Symmetry sectors of the t–J model on a square pyramid

The bonds ⟨ij⟩ are 1–2, 1–4, 1–5, 2–3, 2–5, 3–4, 3–5, 4–5. N electrons, at most one to a site, hop with amplitude −t and interact by Σ J(Sᵢ·Sⱼ − nᵢnⱼ/4). Enclose the lowest eigenvalue E₀, and find its symmetry, for
  (a) N = 2; t = 3; J = 2
  (b) N = 2; t = 1; J = 2
  (c) N = 2; t = 2 on 1–2, 1–4, 2–3, 3–4 and 1 elsewhere; J = 1 on 1–2, 1–4, 2–3, 3–4 and 4 elsewhere

Bounds are rounded outwards (lower ones down, upper ones up), and the distance from E₀ to the levels of any other sector is rounded down.

(a) Label an empty site 0, and order the creation operators by site, ↑ before ↓. A symmetry relabels them, and reordering gives a sign. Take Sᶻ = 0, which every multiplet has. Split the 20 states by their signs under the site swap (1 2)(3 4), the site swap (1 3)(2 4) and ↑ ↔ ↓. In a sector, the amplitudes of a few configurations fix the rest, and each row below gives Hψ at one of them.

Sector (+ + +), on ↑000↓: one level, −6.

Sector (+ + −), on ↑↓000, ↑0↓00, ↑00↓0, ↑000↓: [[−2, −6, 0, −6], [−6, 0, −6, −6], [0, −6, −2, −6], [−3, −3, −3, −8]]. Its characteristic polynomial is x⁴ + 12x³ − 90x² − 400x − 360 = (x + 2)(x³ + 10x² − 110x − 180). At x = −16.13 − u, x³ + 10x² − 110x − 180 is −(u³ + 38.39u² + 347.9307u + 0.584…), which has no zero for u ≥ 0, and at x = −16.12 it has the other sign, about 2.89. The factor x + 2 vanishes at −2. So the lowest root lies between −16.13 and −16.12.

Sector (+ − +), on ↑0↓00, ↑00↓0, ↑000↓: [[0, −6, −6], [−6, 0, −6], [−3, −3, 0]]. Each diagonal entry, less the sizes of the rest of its row, gives the start of a Gershgorin disc: −12, −12, −6. So no level is below −12.

Sector (+ − −), on ↑↓000, ↑000↓: [[−2, −6], [−3, −2]]. Gershgorin's discs start at −8, −5. So no level is below −8.

Sector (− + +), on ↑↓000, ↑00↓0, ↑000↓: [[0, 0, −6], [0, 0, −6], [−3, −3, 6]]. Gershgorin's discs start at −6, −6, 0. So no level is below −6.

Sector (− + −), on ↑0↓00, ↑000↓: [[0, −6], [−3, 4]]. Gershgorin's discs start at −6, 1. So no level is below −6.

Sector (− − +), on ↑↓000, ↑0↓00, ↑000↓: [[0, −6, −6], [−6, 0, −6], [−3, −3, 0]]. Gershgorin's discs start at −12, −12, −6. So no level is below −12.

Sector (− − −), on ↑00↓0, ↑000↓: [[−2, −6], [−3, −2]]. Gershgorin's discs start at −8, −5. So no level is below −8.

So −16.13 ≤ E₀ ≤ −16.12, in sector (+ + −). Every level of the other sectors is at least 4.12 higher. Under ↑ ↔ ↓, total spin S has the sign (−1)^(N/2 − S), and only S = 0 and 1 occur. The spin is 0.

(b) Split the 20 states by their signs under the site swap (1 2)(3 4), the site swap (1 3)(2 4) and ↑ ↔ ↓.

Sector (+ + +), on ↑000↓: one level, −2.

Sector (+ + −), on ↑↓000, ↑0↓00, ↑00↓0, ↑000↓: [[−2, −2, 0, −2], [−2, 0, −2, −2], [0, −2, −2, −2], [−1, −1, −1, −4]]. Its polynomial is x⁴ + 8x³ + 6x² − 32x − 40 = (x − 2)(x + 2)(x² + 8x + 10). The lowest root is −4 − √6 ≈ −6.4495.

Sector (+ − +), on ↑0↓00, ↑00↓0, ↑000↓: [[0, −2, −2], [−2, 0, −2], [−1, −1, 0]]. Gershgorin's discs start at −4, −4, −2. So no level is below −4.

Sector (+ − −), on ↑↓000, ↑000↓: [[−2, −2], [−1, −2]]. Gershgorin's discs start at −4, −3. So no level is below −4.

Sector (− + +), on ↑↓000, ↑00↓0, ↑000↓: [[0, 0, −2], [0, 0, −2], [−1, −1, 2]]. Gershgorin's discs start at −2, −2, 0. So no level is below −2.

Sector (− + −), on ↑0↓00, ↑000↓: [[0, −2], [−1, 0]]. Gershgorin's discs start at −2, −1. So no level is below −2.

Sector (− − +), on ↑↓000, ↑0↓00, ↑000↓: [[0, −2, −2], [−2, 0, −2], [−1, −1, 0]]. Gershgorin's discs start at −4, −4, −2. So no level is below −4.

Sector (− − −), on ↑00↓0, ↑000↓: [[−2, −2], [−1, −2]]. Gershgorin's discs start at −4, −3. So no level is below −4.

So E₀ = −4 − √6 ≈ −6.4495, in sector (+ + −). Every level of the other sectors is at least 2.44 higher. The spin is 0.

(c) Split the 20 states by their signs under the site swap (1 2)(3 4), the site swap (1 3)(2 4) and ↑ ↔ ↓.

Sector (+ + +), on ↑000↓: one level, −4.

Sector (+ + −), on ↑↓000, ↑0↓00, ↑00↓0, ↑000↓: [[−1, −4, 0, −2], [−4, 0, −4, −2], [0, −4, −1, −2], [−1, −1, −1, −8]]. Its polynomial is x⁴ + 10x³ − 21x² − 256x − 226 = (x + 1)(x³ + 9x² − 30x − 226). At x = −9.69 − u, x³ + 9x² − 30x − 226 is −(u³ + 20.07u² + 77.2683u + 0.0883…), and at x = −9.68 it is about 0.68. The factor x + 1 vanishes at −1. So the lowest root lies between −9.69 and −9.68.

Sector (+ − +), on ↑0↓00, ↑00↓0, ↑000↓: [[0, −4, −2], [−4, 0, −2], [−1, −1, 0]]. Gershgorin's discs start at −6, −6, −2. So no level is below −6.

Sector (+ − −), on ↑↓000, ↑000↓: [[−1, −2], [−1, −4]]. Gershgorin's discs start at −3, −5. So no level is below −5.

Sector (− + +), on ↑↓000, ↑00↓0, ↑000↓: [[0, 0, −2], [0, 0, −2], [−1, −1, 4]]. Gershgorin's discs start at −2, −2, 2. So no level is below −2.

Sector (− + −), on ↑0↓00, ↑000↓: [[0, −2], [−1, 0]]. Gershgorin's discs start at −2, −1. So no level is below −2.

Sector (− − +), on ↑↓000, ↑0↓00, ↑000↓: [[0, −4, −2], [−4, 0, −2], [−1, −1, 0]]. Gershgorin's discs start at −6, −6, −2. So no level is below −6.

Sector (− − −), on ↑00↓0, ↑000↓: [[−1, −2], [−1, −4]]. Gershgorin's discs start at −3, −5. So no level is below −5.

So −9.69 ≤ E₀ ≤ −9.68, in sector (+ + −). Every level of the other sectors is at least 3.68 higher. The spin is 0.